Heat-bath dynamics of an Ising chain with second-neighbour coupling

Each site of an infinite chain has a spin + or −. A configuration's weight has a factor 3/2 for each pair of equal neighbours, 1/3 for each equal pair at distance 2 and 4 for each + spin. At rate 1 each site is redrawn given all the others. Bound the generator's gap Δ in equilibrium.

All bounds are rounded outwards (lower ones down, upper ones up), and net rates are rounded down. The percentage width comes from the printed bounds, as does the percentage after “at least”, which is rounded down.

Minus the generator is H = Σhᵢ, with projectors hᵢ = 1 − (conditional average over site i). In each context, with a dot for that site, the odds of +:− are
1:1 in ++·++
9:1 in ++·+− −+·++
4:9 in ++·−+ +−·++
4:1 in ++·−− +−·+− −+·−+ −−·++
16:81 in +−·−+
16:9 in +−·−− −−·−+
81:1 in −+·+−
36:1 in −+·−− −−·+−
16:1 in −−·−−

Path coupling gives Δ ≥ κ if a one-site difference between two copies always heals faster, by κ, than it spreads. It spreads to a neighbour at the difference of that neighbour's two flip rates. The worst contexts, one for each net rate:
context | healing rate | spreading rates at offsets −2,−1,1,2 | net
+++−·++−+ | 1 | 32/65, 5/26, 45/3034, 32/65 | −0.192
++−+·+−−+ | 1 | 2/5, 180/1261, 4/25, 32/65 | −0.196
+++−·+−−+ | 1 | 32/65, 5/26, 20/629, 32/65 | −0.209
++++·+−−+ | 1 | 2/5, 5/26, 4/25, 32/65 | −159/650
++−−·−−++ | 1 | 32/65, 4/25, 4/25, 32/65 | −99/325
So it fails.

H² is H plus anticommutators, and only nearby ones can be negative. They obey {hᵢ,hⱼ} ≥ −c(hᵢ + hⱼ), with c the largest canonical correlation below 1 between the two sites, given the rest. The leading cases at each distance, one for each nonzero value:
context | joint weights | c²
++··++ | [[4,4], [4,9]] | 20²/(8·13·8·13) = 25/676
++··+− | [[36,4], [36,9]] | 180²/(40·45·72·13) = 1/52
++··−+ | [[144,324], [16,81]] | 6480²/(468·97·160·405) = 18/1261
++··−− | [[144,36], [16,9]] | 720²/(180·25·160·45) = 2/125
+−··−+ | [[64,16], [16,9]] | 320²/(80·25·80·25) = 16/625
+−··−− | [[576,16], [144,9]] | 2880²/(592·153·720·25) = 16/3145
−+··+− | [[36,4], [4,1]] | 20²/(40·5·40·5) = 1/100
++·+·++ | [[9,9], [9,1]] | 72²/(18·10·18·10) = 4/25
++·+·−+ | [[4,9], [4,1]] | 32²/(13·5·8·10) = 64/325
++·−·++ | [[16,36], [36,9]] | 1152²/(52·45·52·45) = 1024/4225
++·−·−+ | [[64,324], [144,81]] | 41472²/(388·225·208·405) = 36864/157625
++·−·−− | [[64,36], [144,9]] | 4608²/(100·153·208·45) = 4096/27625
+−·−·−+ | [[256,1296], [1296,729]] | 1492992²/(1552·2025·1552·2025) = 1327104/5880625
+−·−·−− | [[256,144], [1296,81]] | 165888²/(400·1377·1552·225) = 147456/1030625
So c ≤ 5/26 and 32/65 at distances 1 and 2: H² ≥ (1 − 2Σc)H has coefficient −24/65 and fails.

The transfer matrix on ++, +−, −+, −− is [[12,6,0,0], [0,0,8,9], [36,2,0,0], [0,0,24,3]]/6. From 18x⁴ − 45x³ + 10x² − 160x − 512 = 0 its top eigenvalue is 3.622, with left vector (1, 0.3009, 0.2704, 0.1446) and right (1, 1.622, 1.806, 2.313). Unrounded, these give P(+++) = 0.239, P(++−) = 0.194, P(+−+) = 0.0865, P(+−−) = 0.125, P(−++) = 0.194, P(−+−) = 0.0175, P(−−+) = 0.125, P(−−−) = 0.0200, which add up to 1 before rounding.

Upper bounds. A test function Σₓe^(ikx)uₓ gives Δ ≤ f/S, its Dirichlet form over its variance, per site. Below, [w] is 1 where the string w occurs and 0 elsewhere. For u = spin at k = π/2, f sums probability × rate × |change|² over one direction of each move that contributes: ++(−→+)++ 0.0728 × 1/2 × 4; ++(−→+)+− 0.00656 × 9/10 × 4; ++(−→+)−+ 0.0986 × 4/13 × 4; ++(−→+)−− 0.0158 × 4/5 × 4; −+(−→+)++ 0.00656 × 9/10 × 4; −+(−→+)+− 0.000592 × 81/82 × 4; −+(−→+)−+ 0.00889 × 4/5 × 4; −+(−→+)−− 0.00142 × 36/37 × 4; +−(−→+)++ 0.0986 × 4/13 × 4; +−(−→+)+− 0.00889 × 4/5 × 4; +−(−→+)−+ 0.0148 × 16/97 × 4; +−(−→+)−− 0.00238 × 16/25 × 4; −−(−→+)++ 0.0158 × 4/5 × 4; −−(−→+)+− 0.00142 × 36/37 × 4; −−(−→+)−+ 0.00238 × 16/25 × 4; −−(−→+)−− 0.000381 × 16/17 × 4. S is the Fourier sum of the covariances at all distances, and both come from unrounded values. The best few distinct bounds from each length of string, with k the best multiple of π/2 or π/3 for each u:
u | mean | covariance at distance 0, 1, … | k | S | f | Δ ≤
spin | 0.288 | 0.917, 0.0719, −0.357 | π/2 | 2.05 | 0.630 | 0.308
[++] | 0.433 | 0.245, 0.0517, −0.0553 | π/2 | 0.4217 | 0.2006 | 0.476
[+−] | 0.211 | 0.167, −0.0446, −0.0375 | π/2 | 0.3063 | 0.1576 | 0.515
[++−] | 0.194 | 0.156, −0.0376, −0.0376 | π/2 | 0.2959 | 0.1636 | 0.553
[+−−] | 0.125 | 0.109, −0.0156, −0.0156 | π/2 | 0.1724 | 0.1118 | 0.649
[++−−] | 0.114 | 0.101, −0.0131, −0.0131, −0.0131 | π/2 | 0.15745 | 0.10385 | 0.660
Optimizing u on 3, 4, 5, 7, 9 sites (4, 8, 16, 64, 256 parameters, 0.6 s) gives Δ ≤ 0.297, 0.297, 0.2916, 0.2914, 0.2914 at k = 23π/48.

Lower bounds. Let εₘ be the least nonzero level of m consecutive terms with the worst fixed boundary. Terms more than 2 apart commute, so their products are ≥ 0, and ‖h‖ ≤ 1. Squaring the block and adding its translates, as Knabe did, then gives Δ ≥ (mεₘ − 2²)/(m − 2), which no length below makes positive. A semidefinite program also finds a γ for which H² − γH splits into positive m-term pieces and positive distant products, so Δ ≥ γ.
m | largest matrix | εₘ ≥ | that boundary | unknowns in the program | γ | seconds
3 | 8 | 0.5081 | +−…−+ | 96 | 0.212 | 0.08
4 | 16 | 0.4612 | ++…++ | 448 | 0.219 | 0.2
5 | 32 | 0.4376 | ++…++ | 1920 | 0.275 | 3
6 | 64 | 0.3977 | ++…++ | 7936 | 0.2823 | 88
7 | 128 | 0.3913 | ++…++ | – | not run | 0.2
8 | 256 | 0.3645 | ++…++ | – | not run | 0.8

So 0.2823 ≤ Δ ≤ 0.2914, a width of 3.1% of the upper bound. The level ε₈ exceeds Δ by at least 25%.